A particle in a wavy disc with the harmonics 3, 4 and 5

A hard wall follows (1.5ρ cos t, ρ sin t), with ρ = 1 + 0.1 cos 3t + 0.05 cos 4t − 0.05 cos 5t. Bound the lowest eigenvalue λ of the continuum −∇² inside.

Bounds, including those on the sums u and v, are rounded outwards (lower ones down, upper ones up). Percentages come from the printed bounds.

The area is 1.51125π, so Faber–Krahn gives λ ≥ 3.826. In polar coordinates, these two sums solve −∇²ψ = k²ψ exactly, for k = 2.02 and 2.13:

u = J₀(2.02r) − 0.18 J₁(2.02r) cos θ + 0.45 J₂(2.02r) cos 2θ + 0.73 J₃(2.02r) cos 3θ + 0.65 J₄(2.02r) cos 4θ − 3.1 J₅(2.02r) cos 5θ
v = J₀(2.13r) − 0.21 J₁(2.13r) cos θ + 0.48 J₂(2.13r) cos 2θ + 0.63 J₃(2.13r) cos 3θ + 0.64 J₄(2.13r) cos 4θ − 2.5 J₅(2.13r) cos 5θ

Along the part of the wall that symmetry doesn't repeat, with each term rounded to three decimals and left out if that gives zero:

t | r, θ | u on the wall | v on the wall
0° | 1.650, 0.0° | −0.351 − 0.037 + 0.214 + 0.266 + 0.116 − 0.206 = 0.002 | −0.382 − 0.028 + 0.219 + 0.245 + 0.132 − 0.204 = −0.018
15° | 1.594, 10.1° | −0.325 − 0.045 + 0.204 + 0.218 + 0.080 − 0.113 = 0.019 | −0.363 − 0.038 + 0.212 + 0.203 + 0.092 − 0.113 = −0.007
30° | 1.417, 21.1° | −0.210 − 0.065 + 0.161 + 0.094 + 0.008 + 0.029 = 0.017 | −0.266 − 0.065 + 0.173 + 0.089 + 0.009 + 0.029 = −0.031
45° | 1.166, 33.7° | 0.026 − 0.079 + 0.073 − 0.027 − 0.028 + 0.045 = 0.010 | −0.040 − 0.088 + 0.082 − 0.026 − 0.033 + 0.046 = −0.059
60° | 0.974, 49.1° | 0.243 − 0.068 − 0.022 − 0.076 − 0.020 + 0.008 = 0.065 | 0.181 − 0.078 − 0.025 − 0.075 − 0.024 + 0.009 = −0.012
75° | 0.943, 68.1° | 0.279 − 0.039 − 0.108 − 0.076 + 0.001 − 0.016 = 0.041 | 0.219 − 0.045 − 0.123 − 0.075 + 0.001 − 0.017 = −0.040
90° | 1.050, 90.0° | 0.155 − 0.171 + 0.027 = 0.011 | 0.090 − 0.193 + 0.032 = −0.071
105° | 1.191, 111.9° | 0.035 − 0.140 + 0.132 + 0.002 + 0.048 = 0.077 | −0.066 + 0.038 − 0.156 + 0.128 + 0.002 + 0.049 = −0.005
120° | 1.260, 130.9° | −0.071 + 0.057 − 0.029 + 0.138 − 0.049 − 0.027 = 0.019 | −0.135 + 0.061 − 0.032 + 0.133 − 0.057 − 0.028 = −0.058
135° | 1.256, 146.3° | −0.067 + 0.073 + 0.078 + 0.031 − 0.035 − 0.063 = 0.017 | −0.132 + 0.078 + 0.086 + 0.030 − 0.042 − 0.064 = −0.044
150° | 1.297, 158.9° | −0.106 + 0.078 + 0.154 − 0.079 + 0.006 − 0.020 = 0.033 | −0.169 + 0.083 + 0.169 − 0.076 + 0.007 − 0.020 = −0.006
165° | 1.424, 169.9° | −0.215 + 0.068 + 0.204 − 0.181 + 0.057 + 0.071 = 0.004 | −0.271 + 0.068 + 0.219 − 0.171 + 0.066 + 0.071 = −0.018
180° | 1.500, 180.0° | −0.270 + 0.059 + 0.219 − 0.229 + 0.088 + 0.139 = 0.006 | −0.319 + 0.055 + 0.232 − 0.216 + 0.102 + 0.140 = −0.006

A fine grid with a bound on the second derivative proves u ≥ 0.0017 and v ≤ −0.0046 on the whole wall. As v(0) = 1, a nodal domain of v lies inside, so λ ≤ 2.13² = 4.5369. If u were negative somewhere inside, that nodal domain would have the level 2.02², and so by Faber–Krahn an area of at least 1.417π. For r ≤ 0.35, |Jₘ(x)| ≤ (x/2)ᵐ/m! gives u ≥ J₀(0.707) − 0.098 > 0. The remaining area 1.38875π is too small. So u is positive, and by Barta λ ≥ 2.02² = 4.0804. Linear programs for the coefficients, which must leave a margin for the gaps in the grid, give:

highest order | lower | upper | gap/upper | time
0 | 2.12 | 6.63 | 68% | 0.2 s
1 | 2.32 | 5.31 | 56% | 0.2 s
2 | 3.24 | 5.13 | 37% | 0.3 s
4 | 3.96 | 4.71 | 16% | 0.6 s
7 | 4.15 | 4.45 | 6.7% | 0.9 s
11 | 4.23 | 4.36 | 3.0% | 0.9 s
17 | 4.275 | 4.315 | 0.93% | 1.6 s

The best lower bound, 4.275, beats Faber–Krahn by 12%.